Ground-space overlaps and the gap of a qutrit chain with a matrix-product ground state

On an infinite chain with the states |0⟩, |1⟩, |2⟩, Ω has amplitudes ⋯A(s₁)A(s₂)⋯, where
A(0) = [[0,1], [1,1]]
A(1) = [[1,−1], [0,0]]
A(2) = [[1,0], [−1,−1]]
In H = Σhᵢ, each h projects 2 adjacent sites on the kernel of their density matrix in Ω. Bound the bulk gap Δ.

All bounds are rounded outwards (lower ones down, upper ones up). Percentages come from the printed bounds.

The entries of A(s₁)A(s₂) give the 2-site states that occur in Ω:
(1,1): |00⟩ − |02⟩ − |10⟩ + |11⟩ + 2|12⟩ + |21⟩ + |22⟩
(1,2): |00⟩ − |02⟩ − |11⟩ + |12⟩ + |20⟩ − |21⟩
(2,1): |00⟩ + |01⟩ − |20⟩ − |21⟩
(2,2): 2|00⟩ − |01⟩ − |02⟩ − 2|20⟩ + |21⟩ + |22⟩
They span 4 of 9 dimensions. Products of length 2 span all 2×2 matrices and 3 sites have exactly 4 zero-energy states. So on any longer stretch those differ only by their end indices, and Ω is the infinite chain's only one.

Lower bounds. Let εₘ be the least nonzero level of m consecutive terms with open ends. Terms more than 1 apart commute, so their products are ≥ 0, and ‖h‖ ≤ 1. Squaring the block and adding its translates, as Knabe did, then gives Δ ≥ (mεₘ − 1)/(m − 1), which no length below makes positive. A semidefinite program also finds a γ for which H² − γH splits into positive m-term pieces and positive distant products, so Δ ≥ γ.
m | largest matrix | εₘ ≥ | unknowns in the program | γ | seconds
2 | 27 | 0.0774 | 15 | fails (≈ −0.41) | 0.02
3 | 81 | 0.0778 | 276 | 0.00932 | 0.1
4 | 243 | 0.0656 | 3003 | 0.0369 | 8
5 | 729 | 0.0658 | – | not run | 0.4

The transfer map E(X) = ΣA(s)XA(s)ᵀ is [[2,−1,−1,2], [−1,−1,1,1], [−1,1,−1,1], [2,2,2,2]] on X₁₁,X₁₂,X₂₁,X₂₂. From (x + 2)(x − 4)(x² − 6) = 0 its top eigenvalue is λ = 4, with left eigenvector L = [[2,1], [1,3]] and right R = diag(1, 1). The next in modulus is 2.45, so the correlation length is 2.04.

Inner products of n-site ground states are entries of Eⁿ:
E²: [[10,2,2,6], [0,5,1,0], [0,1,5,0], [4,2,2,12]]
E³: [[28,2,2,36], [−6,−4,4,6], [−6,4,−4,6], [28,20,20,36]]
E⁴: [[124,44,44,132], [0,26,10,0], [0,10,26,0], [88,44,44,168]]
E⁵: [[424,140,140,600], [−36,−16,16,36], [−36,16,−16,36], [424,248,248,600]]
They fix δ = ‖G_XY G_YZ − G_XYZ‖, where G projects on the zero-energy states of adjacent stretches X, Y, Z. Following Fannes, Nachtergaele and Werner, cover the chain by blocks XY of m terms, s = |X| = |Z| sites apart. Each is at least εₘ(1 − G), and those projectors add up to an operator with gap at least 1 − 2δ. Averaging over the s placements gives Δ ≥ (s/m)εₘ(1 − 2δ):
2+1+2 sites: δ ≤ 0.916, no bound
2+2+2 sites: δ ≤ 0.414, Δ ≥ (2/3)·0.0778·0.172 ≥ 0.00892
3+2+3 sites: δ ≤ 0.428, Δ ≥ (3/4)·0.0656·0.144 ≥ 0.00708
3+3+3 sites: δ ≤ 0.328, Δ ≥ (3/5)·0.0658·0.344 ≥ 0.0135
Nachtergaele's martingale method instead sorts an excitation by the leftmost site Z at which it leaves the ground space. If YZ has n sites and m terms, X is infinite and δ√n < 1, then Δ ≥ εₘ(1 − δ√n)²/m:
∞+2+1 sites: δ ≤ 0.398, δ√3 ≤ 0.69, Δ ≥ 0.0774·0.31²/2 ≥ 0.00371
∞+3+1 sites: δ ≤ 0.334, δ√4 ≤ 0.668, Δ ≥ 0.0778·0.332²/3 ≥ 0.00285
∞+4+1 sites: δ ≤ 0.16, δ√5 ≤ 0.358, Δ ≥ 0.0656·0.642²/4 ≥ 0.00675
∞+5+1 sites: δ ≤ 0.128, δ√6 ≤ 0.314, Δ ≥ 0.0658·0.686²/5 ≥ 0.00619

One site has density matrix [[5,−1,−3], [−1,2,1], [−3,1,3]]/10. A single mode Σₓe^(ikx)(Oₓ − ⟨O⟩)Ω is orthogonal to Ω, so Δ is at most its energy f/S, where f and S are the Fourier sums over all x of ⟨O₀†HOₓ⟩ and of the connected Cₓ = ⟨O₀†Oₓ⟩:
O | ⟨O⟩ | C₀, C₁, C₂ | f | k | S | Δ ≤
|0⟩⟨0| | 1/2 | 1/4, 1/16, 1/32 | 0.2375 + (698/8645) cos k | 0 | 11/20 | 0.579
|0⟩⟨1| | −1/10 | 19/100, −9/400, 7/800 | 0.1543 + (11/1729) cos k | π | 29/100 | 0.511
|0⟩⟨2| | −3/10 | 21/100, −3/200, 9/400 | 0.225 − (36/8645) cos k | π | 31/100 | 0.740
|1⟩⟨0| | −1/10 | 49/100, −9/400, 7/800 | 0.354 + (69/1235) cos k | π | 59/100 | 0.506
|1⟩⟨1| | 1/5 | 4/25, 1/100, 7/200 | 834/8645 + (44/8645) cos k | 0 | 38/125 | 0.335
|1⟩⟨2| | 1/10 | 29/100, 1/400, 7/800 | 0.245 + (3/8645) cos k | 0 | 163/500 | 0.753
|2⟩⟨0| | −3/10 | 41/100, −3/200, 9/400 | 219/455 + (937/8645) cos k | π | 51/100 | 0.732
|2⟩⟨1| | 1/10 | 19/100, 1/400, 7/800 | 2138/8645 + (11/665) cos k | π | 21/100 | 100/91
|2⟩⟨2| | 3/10 | 21/100, −11/400, 13/800 | 269/1235 + (603/8645) cos k | π | 7/20 | 0.424
Optimizing a plane wave of one tensor that replaces the A's on 1, 2, 3, 4, 5 sites (8, 24, 72, 216, 648 parameters, 2 s) gives Δ ≤ 0.0560, 0.0483, 0.0475, 0.0472, 0.0471 at k = π.

So 0.0369 ≤ Δ ≤ 0.0471, a width of 22% of the upper bound. Overlapping blocks reach 29% of the upper bound, and the martingale method 14%.